Bottom of the lowest band, from local energies, in a square lattice with plane group p4mm

A particle in the infinite continuum has H = −∇² + V, where

V = −2 C₁ + 4 C₂ − 1.5 C₃ + 2.5 C₄
C₁ = cos x + cos y
C₂ = cos x cos y
C₃ = cos 2x + cos 2y
C₄ = cos 2x cos 2y

Lengths are in units of a/2π and energies of (2πħ/a)²/2m, for a square of side a. Reciprocal vectors G = (h, j) have integer entries, and |G|² = h² + j². Bound the least energy E₀, which is measured from V's mean.

Bounds are rounded outwards (lower ones down, upper ones up). Percentages come from the printed numbers.

Term by term V ≥ −(2×2 + 4×1 + 1.5×2 + 2.5×1) = −13.5, and subdividing the cell proves V ≥ v = −5.01. To improve on E₀ ≥ −5.01, write H = (∇ + ∇S)†·(∇ + ∇S) + ε, with S real and periodic. Here ε = V + ∇²S − |∇S|² is the local energy of exp(−S). The first term is nonnegative and annihilates exp(−S), so min ε ≤ E₀ ≤ max ε (Barta).

Build S from C₁, C₂, C₃ and C₄. Each symmetrized wave C below has −∇²C = tC, so its coefficient in ∇Cᵢ·∇Cⱼ is that in CᵢCⱼ times (tᵢ + tⱼ − t)/2.

wave | t | size at most
C₁ | 1 | 2
C₂ | 2 | 1
C₃ | 4 | 2
C₄ | 8 | 1
C₅ = cos 2x cos y + cos x cos 2y | 5 | 2
C₆ = cos 3x + cos 3y | 9 | 2
C₇ = cos 3x cos y + cos x cos 3y | 10 | 2
C₈ = cos 3x cos 2y + cos 2x cos 3y | 13 | 2
C₉ = cos 4x + cos 4y | 16 | 2
C₁₀ = cos 3x cos 3y | 18 | 1
C₁₁ = cos 4x cos 2y + cos 2x cos 4y | 20 | 2
C₁₂ = cos 4x cos 4y | 32 | 1

C₁² = 1 + 2 C₂ + (1/2) C₃, so |∇C₁|² = 1 − (1/2) C₃
C₁C₂ = (1/2) C₁ + (1/2) C₅, so ∇C₁·∇C₂ = (1/2) C₁ − (1/2) C₅
C₁C₃ = (1/2) C₁ + C₅ + (1/2) C₆, so ∇C₁·∇C₃ = C₁ − C₆
C₁C₄ = (1/2) C₅ + (1/2) C₈, so ∇C₁·∇C₄ = C₅ − C₈
C₂² = 1/4 + (1/4) C₃ + (1/4) C₄, so |∇C₂|² = 1/2 − (1/2) C₄
C₂C₃ = C₂ + (1/2) C₇, so ∇C₂·∇C₃ = 2 C₂ − C₇
C₂C₄ = (1/4) C₂ + (1/4) C₇ + (1/4) C₁₀, so ∇C₂·∇C₄ = C₂ − C₁₀
C₃² = 1 + 2 C₄ + (1/2) C₉, so |∇C₃|² = 4 − 2 C₉
C₃C₄ = (1/2) C₃ + (1/2) C₁₁, so ∇C₃·∇C₄ = 2 C₃ − 2 C₁₁
C₄² = 1/4 + (1/4) C₉ + (1/4) C₁₂, so |∇C₄|² = 2 − 2 C₁₂

For S = s₁C₁ + s₂C₂ + s₃C₃ + s₄C₄, ε has mean −s₁² − 0.5 s₂² − 4 s₃² − 2 s₄², and its terms include C₁ times −2 − s₁ − s₁s₂ − 2 s₁s₃, C₂ times 4 − 2 s₂ − 4 s₂s₃ − 2 s₂s₄, C₃ times −1.5 − 4 s₃ + 0.5 s₁² − 4 s₃s₄ and C₄ times 2.5 − 8 s₄ + 0.5 s₂².

The coefficients −2, 2, −0.375 and 0.3125 would make ∇²S cancel V. Tuned for a term-by-term estimate, S = −1.2 C₁ + 0.68 C₂ + 0.34 C₄ gives
ε = −1.9024 + 0.016 C₁ + 2.1776 C₂ − 0.78 C₃ + 0.0112 C₄ − 0.816 C₈ + 0.4624 C₁₀ + 0.2312 C₁₂.
The waves add up to at most 6.107 in size, so E₀ ≥ −8.01, which is no better than v.

Tuned for the true minimum, S = −0.5 C₁ + 1.2 C₂ − 0.15 C₃ + 0.23 C₄ gives
ε = −1.1658 − 1.05 C₁ + 1.768 C₂ − 0.637 C₃ + 1.38 C₄ − 0.37 C₅ + 0.15 C₆ − 0.36 C₇ − 0.23 C₈ + 0.045 C₉ + 0.552 C₁₀ − 0.138 C₁₁ + 0.1058 C₁₂.
At (0, π), ε ≈ −2.74, and subdivision proves −2.79 ≤ ε ≤ 3.5 everywhere.

Since min ε is concave in S, it can be maximized numerically, and then proved by subdivision. The listed waves join S in order of their terms' sizes in the last ε above. The shortfall is measured from the upper end of −2.5031 ≤ E₀ ≤ −2.5030, which Ritz's method and a Schur complement give in 493 fully symmetric functions (the ground state is positive, so it has that symmetry).

waves in S | rounded coefficients of C₁, C₂, C₃, C₄ | E₀ ≥ | relative shortfall | time
C₁, C₂, C₃ and C₄ | −0.50, 1.2, −0.15, 0.22 | −2.753 | 10% | 53 ms
+ C₅, C₇ | −0.56, 1.2, −0.15, 0.22 | −2.721 | 8.7% | 61 ms
+ C₆, C₈, C₁₀ | −0.64, 1.5, −0.15, 0.31 | −2.611 | 4.3% | 0.1 s
+ C₉, C₁₁, C₁₂ | −0.60, 1.5, −0.19, 0.33 | −2.555 | 2.1% | 0.3 s
+ 12 more from the previous row's ε | −0.64, 1.6, −0.20, 0.39 | −2.516 | 0.52% | 2.9 s

Add one wave to C₁, C₂, C₃ and C₄ and optimize again, for six of the eight others. C₅ with a rounded coefficient of −0.031 gives E₀ ≥ −2.725 (removing 11% of the shortfall), C₆ with 0.0068 gives −2.745 (3.2%), C₇ with −0.013 gives −2.730 (9.2%), C₈ with 0.0044 gives −2.741 (4.8%) and C₁₀ with 0.0061 gives −2.730 (9.2%). C₁₁ removes little or nothing.

Second-order perturbation theory gives −2²×1/1 − 4²×(1/4)/2 − 1.5²×1/4 − 2.5²×(1/4)/8 ≈ −6.758, which is provably too low, by about 170% of |E₀|.